From DQG towards DQG+T1+T2, one inequality at a time: trans-azomethane (CH₃NNCH₃) with C1–N1 at 2.9 Å, (8e, 8o)

The model geometry is C2h, with these bond lengths in Å: C1–N1, C2–N2 1.43; N1–N2 1.24; C1–H1, C1–H3, C2–H5, C2–H6 1.09; C1–H2, C2–H4 1.09. Angles: N2–N1–C1 115°, H2–C1–N1 113°, H1–C1–N1 108°. Dihedrals: H1–C1–N1–N2 122°, C2–N2–N1–C1 180°, N2–N1–C1–H2 0°. From there C1–N1 is set to 2.9 Å, the pieces moving rigidly. H is the Coulomb Hamiltonian of 8 electrons in the 8 natural orbitals of a ¹A′ CASSCF/6-31G solution, with 12 inner orbitals (10 a′, 2 a″) kept full. This finite model is defined by its integrals in double precision, and its lower bounds say nothing about the continuum.

Orbitals (Cs labels; main atomic weights):
1 (a′): σ(C1–H2); C1 2p 44%, H2 1s 43%
2 (a′): σ(C2–N2); N2 2p 56%, C2 2p 28%
3 (a″): π(N1–N2); N2 2p 50%, N1 2p 49%
4 (a′): σ(C1–N1); N1 2p 44%, C1 2p 42%
5 (a′): σ*(C1–N1); C1 2p 44%, N1 2p 42%
6 (a″): π*(N1–N2); N1 2p 51%, N2 2p 48%
7 (a′): σ*(C2–N2); C2 2p 37%, N2 2p 31%
8 (a′): σ*(C1–H2); H2 1s 54%, C1 2p 32%

The determinant Φ with occupations |22220000⟩ lies at −187.7554 hartree. E is H's lowest singlet eigenvalue, in millihartree (mEh) from there, and −E will be called the correlation energy. Starting from the DQG lower bound, how much does each short violated inequality of type T1 or T2 buy?

Energy bounds are rounded outwards (lower ones down, upper ones up). The gaps and percentages that follow come from the printed numbers.

⟨H⟩ is linear in the one- and two-electron density matrices (the moments), so its minimum under conditions that every state obeys is a lower bound, here certified in interval arithmetic. The minimizing moments are called the optimum. With annihilators a, occupations n = a†a and their total N, ⟨B†B⟩ ≥ 0 for any linear combination B of monomials aa (D), a†a† (Q) or a†a (G). For aaa (T1) or a†aa (T2), the three-electron terms cancel in ⟨B†B + BB†⟩ ≥ 0. The moments are spin-invariant, and obey the sum rules ⟨X(N − 8)⟩ = ⟨XS_z⟩ = 0 for X = 1 or a†a.

Full CI (924 ¹A′ functions) gives a state Ψ with the leading weights |22220000⟩ 0.620, |22202000⟩ 0.298, |22020200⟩ 0.033, |22002200⟩ 0.016, |22111100⟩ 0.0061, |02220002⟩ 0.0053 and occupations 1.981, 1.976, 1.886, 1.347, 0.656, 0.115, 0.020, 0.019. Ψ proves E ≤ −232.726 and is numerically exact, so a lower bound's gap to that is its own slack. DQG gives E ≥ −246.54, a gap of 5.9% of the correlation energy, and DQG+T1+T2 gives E ≥ −233.405 (0.29%, in 6.9 s). Each step below finds a few monomials that expose a violation in the last optimum, imposes the condition on all their combinations (a small block of its matrix), and minimizes again. Progress is given as a share of the way from DQG to DQG+T1+T2. Moments are uncertified, and those of the DQG optimum include the occupations 1.979, 1.971, 1.873, 1.352, 0.648, 0.129, 0.028, 0.021.

Step 1. The optimum violates T2 on orbitals 3 [π(N1–N2)], 4 [σ(C1–N1)], 5 [σ*(C1–N1)] and 6 [π*(N1–N2)]. Take B₁ = a†₅↓a₆↑a₄↓ and B₂ = a†₅↓a₅↑a₃↓ (braces are anticommutators).
rounded mean of | Ψ | DQG
{B₁†, B₁} = n₄↓(1−n₅↓)n₆↑ + (1−n₄↓)n₅↓(1−n₆↑) = n₅↓ − n₄↓n₅↓ + n₄↓n₆↑ − n₅↓n₆↑ | 0.340 | 0.335
{B₂†, B₂} = n₃↓n₅↑(1−n₅↓) + (1−n₃↓)(1−n₅↑)n₅↓ | 0.007 | 0.001
{B₁†, B₂} = [(1−n₅↓) + n₅↓]a†₄↓a†₆↑a₅↑a₃↓ = a†₄↓a†₆↑a₅↑a₃↓ | −0.033 | −0.053
In the last column the cross term's size exceeds the Cauchy–Schwarz limit √(0.335×0.001) = 0.018. For B = B₁ + 4B₂, ⟨B†B + BB†⟩ = 0.335 + 16×0.001 − 8×0.053 = −0.073, against 0.188 in Ψ. Then E ≥ −246.42, up by 0.12, and 0.9% of the way.

Step 2. The optimum violates T1 on orbitals 3 [π(N1–N2)], 4 [σ(C1–N1)], 5 [σ*(C1–N1)] and 6 [π*(N1–N2)]. Take B₁ = a₅↑a₃↓a₃↑ and B₂ = a₆↑a₄↓a₃↑.
rounded mean of | Ψ | after step 1
{B₁†, B₁} = n₃↑n₃↓n₅↑ + (1−n₃↑)(1−n₃↓)(1−n₅↑) = 1 − n₃↑ − n₃↓ − n₅↑ + n₃↑n₃↓ + n₃↑n₅↑ + n₃↓n₅↑ | 0.338 | 0.332
{B₂†, B₂} = n₃↑n₄↓n₆↑ + (1−n₃↑)(1−n₄↓)(1−n₆↑) | 0.004 | 0.000
{B₁†, B₂} = [n₃↑ + (1−n₃↑)]a†₃↓a†₅↑a₆↑a₄↓ = a†₃↓a†₅↑a₆↑a₄↓ | −0.033 | −0.051
In the last column B₂ has a mean square of about zero, which by Cauchy–Schwarz leaves no room for such a cross term. For B = B₁ + 5B₂, ⟨B†B + BB†⟩ = 0.332 + 25×0.000 − 10×0.051 = −0.178, against 0.108 in Ψ. Then E ≥ −246.24, up by 0.18, and 2.3% of the way.

Step 3. The optimum violates T1 on orbitals 3 [π(N1–N2)], 4 [σ(C1–N1)], 5 [σ*(C1–N1)] and 6 [π*(N1–N2)]. Take B₁ = a₆↓a₆↑a₄↑ and B₂ = a₆↑a₅↓a₃↑.
rounded mean of | Ψ | after step 2
{B₁†, B₁} = n₄↑n₆↑n₆↓ + (1−n₄↑)(1−n₆↑)(1−n₆↓) = 1 − n₄↑ − n₆↑ − n₆↓ + n₄↑n₆↑ + n₄↑n₆↓ + n₆↑n₆↓ | 0.338 | 0.334
{B₂†, B₂} = n₃↑n₅↓n₆↑ + (1−n₃↑)(1−n₅↓)(1−n₆↑) | 0.004 | 0.002
{B₁†, B₂} = −[n₆↑ + (1−n₆↑)]a†₄↑a†₆↓a₅↓a₃↑ = −a†₄↑a†₆↓a₅↓a₃↑ | 0.033 | 0.049
In the last column the cross term's size exceeds the Cauchy–Schwarz limit √(0.334×0.002) = 0.026. For B = B₁ − 5B₂, ⟨B†B + BB†⟩ = 0.334 + 25×0.002 − 10×0.049 = −0.106, against 0.108 in Ψ. Then E ≥ −246.02, up by 0.22, and 4.0% of the way.

Step 4. The optimum violates T2 on orbitals 3 [π(N1–N2)], 4 [σ(C1–N1)], 5 [σ*(C1–N1)] and 6 [π*(N1–N2)]. Take B₁ = a†₄↓a₆↑a₃↑ and B₂ = a†₅↓a₆↑a₃↑.
rounded mean of | Ψ | after step 3
{B₁†, B₁} = n₃↑(1−n₄↓)n₆↑ + (1−n₃↑)n₄↓(1−n₆↑) = n₄↓ − n₃↑n₄↓ + n₃↑n₆↑ − n₄↓n₆↑ | 0.000 | 0.000
{B₂†, B₂} = n₃↑(1−n₅↓)n₆↑ + (1−n₃↑)n₅↓(1−n₆↑) | 0.000 | 0.000
{B₁†, B₂} = −[n₃↑n₆↑ − (1−n₃↑)(1−n₆↑)]a†₅↓a₄↓ = (1 − n₃↑ − n₆↑)a†₅↓a₄↓ | 0.000 | 0.004
In the last column B₁ has a mean square of about zero, which by Cauchy–Schwarz leaves no room for such a cross term. For B = B₁ − B₂, ⟨B†B + BB†⟩ = 0.000 + 0.000 − 2×0.004 = −0.008, against 0.000 in Ψ. Then E ≥ −245.58, up by 0.44, and 7.3% of the way.

Step 5. The optimum violates T2 on orbitals 3 [π(N1–N2)], 4 [σ(C1–N1)], 5 [σ*(C1–N1)] and 6 [π*(N1–N2)]. Take B₁ = a†₄↓a₅↑a₃↑ and B₂ = a†₄↓a₆↑a₄↑.
rounded mean of | Ψ | after step 4
{B₁†, B₁} = n₃↑(1−n₄↓)n₅↑ + (1−n₃↑)n₄↓(1−n₅↑) = n₄↓ − n₃↑n₄↓ + n₃↑n₅↑ − n₄↓n₅↑ | 0.340 | 0.352
{B₂†, B₂} = n₄↑(1−n₄↓)n₆↑ + (1−n₄↑)n₄↓(1−n₆↑) | 0.004 | −0.001
{B₁†, B₂} = [(1−n₄↓) + n₄↓]a†₃↑a†₅↑a₆↑a₄↑ = a†₃↑a†₅↑a₆↑a₄↑ | −0.022 | −0.033
The last column's −0.001 for B₂ is already impossible, and the cross term makes it worse. For B = B₁ + 7B₂, ⟨B†B + BB†⟩ = 0.352 − 49×0.001 − 14×0.033 = −0.159, against 0.228 in Ψ. Then E ≥ −245.52, up by 0.06, and 7.8% of the way.

Step 6. The optimum violates T1 on orbitals 2 [σ(C2–N2)], 3 [π(N1–N2)], 4 [σ(C1–N1)], 6 [π*(N1–N2)] and 7 [σ*(C2–N2)]. Take B₁ = a₆↑a₃↑a₂↑ and B₂ = a₇↑a₄↑a₂↑.
rounded mean of | Ψ | after step 5
{B₁†, B₁} = n₂↑n₃↑n₆↑ + (1−n₂↑)(1−n₃↑)(1−n₆↑) = 1 − n₂↑ − n₃↑ − n₆↑ + n₂↑n₃↑ + n₂↑n₆↑ + n₃↑n₆↑ | 0.0020 | 0.0042
{B₂†, B₂} = n₂↑n₄↑n₇↑ + (1−n₂↑)(1−n₄↑)(1−n₇↑) | 0.0003 | 0.0000
{B₁†, B₂} = [n₂↑ + (1−n₂↑)]a†₃↑a†₆↑a₇↑a₄↑ = a†₃↑a†₆↑a₇↑a₄↑ | −0.0001 | −0.0047
In the last column B₂ has a mean square of about zero, which by Cauchy–Schwarz leaves no room for such a cross term. For B = B₁ + B₂, ⟨B†B + BB†⟩ = 0.0042 + 0.0000 − 2×0.0047 = −0.0052, against 0.0021 in Ψ. Then E ≥ −245.45, up by 0.07, and 8.3% of the way.

Step 7. The optimum violates T2 on orbitals 2 [σ(C2–N2)], 3 [π(N1–N2)], 4 [σ(C1–N1)], 5 [σ*(C1–N1)] and 6 [π*(N1–N2)]. Take B₁ = a†₃↓a₄↑a₂↑ and B₂ = a†₆↓a₅↑a₄↑.
rounded mean of | Ψ | after step 6
{B₁†, B₁} = n₂↑(1−n₃↓)n₄↑ + (1−n₂↑)n₃↓(1−n₄↑) = n₃↓ − n₂↑n₃↓ + n₂↑n₄↑ − n₃↓n₄↑ | 0.0367 | 0.0445
{B₂†, B₂} = n₄↑n₅↑(1−n₆↓) + (1−n₄↑)(1−n₅↑)n₆↓ | 0.0020 | −0.0008
{B₁†, B₂} = −[n₄↑ + (1−n₄↑)]a†₂↑a†₆↓a₅↑a₃↓ = −a†₂↑a†₆↓a₅↑a₃↓ | −0.0047 | −0.0097
The last column's −0.0008 for B₂ is already impossible, and the cross term makes it worse. For B = B₁ + 3B₂, ⟨B†B + BB†⟩ = 0.0445 − 9×0.0008 − 6×0.0097 = −0.0209, against 0.0265 in Ψ. Then E ≥ −245.41, up by 0.04, and 8.6% of the way.

Step 8. The optimum violates T1 on orbitals 2 [σ(C2–N2)], 3 [π(N1–N2)], 6 [π*(N1–N2)] and 7 [σ*(C2–N2)]. Take B₁ = a₇↑a₆↑a₂↓ and B₂ = a₆↓a₆↑a₃↑.
rounded mean of | Ψ | after step 7
{B₁†, B₁} = n₂↓n₆↑n₇↑ + (1−n₂↓)(1−n₆↑)(1−n₇↑) = 1 − n₂↓ − n₆↑ − n₇↑ + n₂↓n₆↑ + n₂↓n₇↑ + n₆↑n₇↑ | 0.0018 | 0.0002
{B₂†, B₂} = n₃↑n₆↑n₆↓ + (1−n₃↑)(1−n₆↑)(1−n₆↓) | 0.0002 | −0.0008
{B₁†, B₂} = [n₆↑ + (1−n₆↑)]a†₂↓a†₇↑a₆↓a₃↑ = a†₂↓a†₇↑a₆↓a₃↑ | −0.0003 | −0.0024
The last column's −0.0008 for B₂ is already impossible, and the cross term makes it worse. For B = B₁ + B₂, ⟨B†B + BB†⟩ = 0.0002 − 0.0008 − 2×0.0024 = −0.0054, against 0.0014 in Ψ. Then E ≥ −245.17, up by 0.24, and 10% of the way.

Some later steps, taken in the same way:
step | type | the block's lowest eigenvalue | E ≥ | of the way | gap over −E
10 | T1 | −0.0025 | −244.99 | 12% | 5.3%
15 | T1 | −0.0019 | −244.39 | 16% | 5.0%
20 | T1 | −0.0015 | −244.13 | 18% | 4.9%
30 | T2 | −0.0013 | −243.67 | 22% | 4.7%
40 | T2 | −0.0011 | −243.49 | 23% | 4.6%

At step 10, withdrawing the block of step 1, 2, 3, 4, 5, 6, 7 or 8 would cost under 0.01, 0.16, 0.15, 0.36, under 0.01, 0.07, 0.01 or 0.34 mEh. After step 40, the whole matrices still have an eigenvalue of −0.0094 in T1 and −0.014 in T2.